Fermions at fillings 3/8, 1/2 and 3/5 of the lowest Landau level, with V₁ = 1, V₃ = 1, V₅ = 0.1 and V₇ = 0.5

Spin-polarized fermions on the infinite plane are confined to the lowest Landau level, with ν particles per flux quantum. A pair with relative angular momentum m costs Vₘ, with V₁ = 1, V₃ = 1, V₅ = 0.1 and V₇ = 0.5, and all others zero. We bound e, the least energy per particle, in this projected model.

Bounds are rounded outwards: lower ones down, and upper ones (the trial states' energies) up. Gaps and percentages come from the printed numbers.

The guiding centres Rⱼ have a structure factor s = ⟨|Σⱼ exp(ik·Rⱼ)|²⟩/N ≥ 0, averaged over angles and without the mean density's peak. Write x = k² and [f] = ∫s f exp(−x/2) dx. A particle has on average aₘ = 2ν − 2(−1)ᵐ + [Lₘ] ≥ 0 partners of relative angular momentum m, with Laguerre's Lₘ(x). The statistics make aₘ = 0 for even m. Pairs of holes can't be negative in number either, so aₘ ≥ 8 − 4/ν for odd m. With U = L₁ + L₃ + 0.1L₅ + 0.5L₇ = 13/5 − 8x + (29/4)x² − (13/4)x³ + (3/4)x⁴ − (53/600)x⁵ + (7/1440)x⁶ − (1/10080)x⁷, e = ½ΣVₘaₘ = 2.6ν + 2.6 + [U]/2. Since s ≥ 0, any W ≤ U has [W] ≤ [U]. A certificate is a W whose moment the constraints bound from below. Interval arithmetic proves each inequality for all x > 0.

Those are the pair constraints. For three-fermion operators O, ⟨O†O + OO†⟩ ≥ 0 gives matrix conditions on the same unknowns. T2 is for a pair with odd m and a hole with angular momentum j about it, up to some m + j. Its diagonal is aₘ/4 + [ψ] ≥ 1, where ψ = 2(i!/(i + l)!) xˡ Lᵢ⁽ˡ⁾(x)² exp(−x/2), i = min(m, j) and l = |m − j|. T1 is for three particles, up to some total angular momentum, and starts with 3a₁ + a₃ ≥ 16 − 16/(3ν).

ν = 3/8. Use T2 for m = 1 and j = 2, with ψ = x(2 − x)² exp(−x/2). The optimum with pair constraints alone violates it, with a₁/4 + [ψ] = 0.904.
W = −1.737L₀ + 0.10525L₁ − 0.853L₂ + 0.476L₃ − 0.259L₄ − 0.039L₆ + 0.5L₇ + 0.421ψ = −1.80675 − 2.05725x + 8.936x²/2 − 16.16x³/6 + 16.656x⁴/24 − 10.266x⁵/120 + 3.461x⁶/720 − 0.5x⁷/5040 + 0.421ψ ≤ U

x | 0.5 | 1 | 1.9 | 4 | 7.3 | 10 | 14.9
U | 0.050 | −0.734 | −0.913 | −1.568 | −9.043 | −66.69 | −145
W | −1.645 | −1.221 | −0.913 | −1.885 | −9.050 | −67.22 | −146

So [W] = −7.5175 + 3.6135ν + 0.476a₃ + 0.5a₇ + 0.421(a₁/4 + [ψ] − 1), and e ≥ 3.575 − 3.08121875 = 0.49378125.

ν = 1/2. Use T2 for m = 1 and j = 2, with ψ = x(2 − x)² exp(−x/2). The optimum with pair constraints alone violates it, with a₁/4 + [ψ] = 0.970.
W = −1.97L₀ + 0.1925L₁ − 1.04L₂ + 0.34L₃ − 0.3L₄ − 0.03L₆ + 0.5L₇ + 0.77ψ = −2.3075 − 1.2525x + 8.23x²/2 − 16.04x³/6 + 16.75x⁴/24 − 10.32x⁵/120 + 3.47x⁶/720 − 0.5x⁷/5040 + 0.77ψ ≤ U

x | 0.5 | 1 | 1.5 | 2 | 4 | 8.5 | 15.4
U | 0.050 | −0.734 | −0.876 | −0.928 | −1.568 | −26.51 | −136
W | −1.524 | −1.035 | −0.880 | −1.029 | −2.186 | −26.54 | −137

So [W] = −7.975 + 4.615ν + 0.34a₃ + 0.5a₇ + 0.77(a₁/4 + [ψ] − 1), and e ≥ 3.9 − 2.83375 = 1.06625.

ν = 3/5. Use T2 for m = 1 and j = 2, with ψ = x(2 − x)² exp(−x/2). The optimum with pair constraints alone violates it, with a₁/4 + [ψ] = 0.940.
W = −1.77L₀ + 0.1175L₁ − 0.88L₂ + 0.46L₃ − 0.27L₄ − 0.04L₆ + 0.5L₇ + 0.47ψ = −1.8825 − 1.9175x + 8.78x²/2 − 16.08x³/6 + 16.63x⁴/24 − 10.26x⁵/120 + 3.46x⁶/720 − 0.5x⁷/5040 + 0.47ψ ≤ U

x | 0.5 | 1 | 1.8 | 4 | 7.4 | 10 | 15
U | 0.050 | −0.734 | −0.901 | −1.568 | −10.02 | −66.69 | −144
W | −1.626 | −1.193 | −0.911 | −1.922 | −10.04 | −67.37 | −147

So [W] = −4.066 + 0.46(a₃ − 4/3) + 0.5(a₇ − 4/3) + 0.47(a₁/4 + [ψ] − 1), and e ≥ 4.16 − 2.033 = 2.127.

Upper bounds come from Hartree–Fock states. Uniform occupation gives 2νΣVₘ, and each density wave adds its direct energy less its exchange. Laughlin's 1/p state has aₘ = 0 for m < p, so its energy is at most the largest that the constraints then allow.

State | ν = 3/8 | ν = 1/2 | ν = 3/5
uniform occupation | 1.95 | 2.60 | 3.12
stripes | 1.50 (period 6) | 2.19 (period 6) | 2.82 (period 6)
triangular Wigner crystal | 1.58 | 2.34 | 2.88 (of holes)
triangular crystal of 2-particle bubbles | 1.43 | 2.28 | 2.80 (of holes)
triangular crystal of 3-particle bubbles | 1.51 | 2.25 | 2.82 (of holes)
triangular crystal of 4-particle bubbles | 1.65 | 2.24 | 2.90 (of holes)
domains of Laughlin's 1/3 and 2/3 | 2.66 | 3.30 | 3.62

Optimized lower bounds follow, first from the pair constraints up to a given m, and last with one group of them left out.

Constraints | ν = 3/8 | ν = 1/2 | ν = 3/5 | Time
m ≤ 7 | 0.46 | 0.99 | 2.11 | 0.04 s
m ≤ 11 | 0.49 | 1.06 | 2.13 | 0.06 s
m ≤ 15 | 0.53 | 1.09 | 2.16 | 0.09 s
m ≤ 19 | 0.53 | 1.11 | 2.16 | 0.1 s
pairs and T1 to 15 | 0.61 | 1.60 | 2.27 | 0.3 s
pairs and T2 to 4 | 0.55 | 1.15 | 2.17 | 0.1 s
pairs and T2 to 10 | 0.68 | 1.56 | 2.29 | 0.6 s
pairs and T1 to 15 and T2 to 16 | 0.74 | 1.66 | 2.34 | 1.4 s
m ≤ 19 without aₘ ≥ 0 | −0.06 | 0.99 | 2.16 | –
m ≤ 19 without hole pairs | – | – | 1.83 | –

With gaps relative to the best trial energy:
At ν = 3/8, 0.74 ≤ e ≤ 1.43 (48%); T1 and T2 close 23% of the gap that pairs leave.
At ν = 1/2, 1.66 ≤ e ≤ 2.19 (24%); T1 and T2 close 51% of the gap that pairs leave.
At ν = 3/5, 2.34 ≤ e ≤ 2.80 (16%); T1 and T2 close 28% of the gap that pairs leave.

The first amplitudes at the relaxations' optima are uncertified, and 0 means under 0.0005.

m | 1 | 3 | 5 | 7
ν = 3/8: aₘ with pair constraints | 0.59 | 0 | 4.84 | 0
with T1 and T2 | 1.13 | 0 | 3.09 | 0.10
in the best trial state | 1.10 | 0.65 | 1.50 | 1.90
ν = 1/2: aₘ with pair constraints | 1.78 | 0 | 4.46 | 0
with T1 and T2 | 1.69 | 0.71 | 3.18 | 1.23
in the best trial state | 1.90 | 1.28 | 1.68 | 2.05
ν = 3/5: aₘ with pair constraints | 1.88 | 1.33 | 4.53 | 1.33
with T1 and T2 | 2.19 | 1.40 | 3.40 | 1.54
in the best trial state | 2.10 | 1.90 | 2.47 | 2.69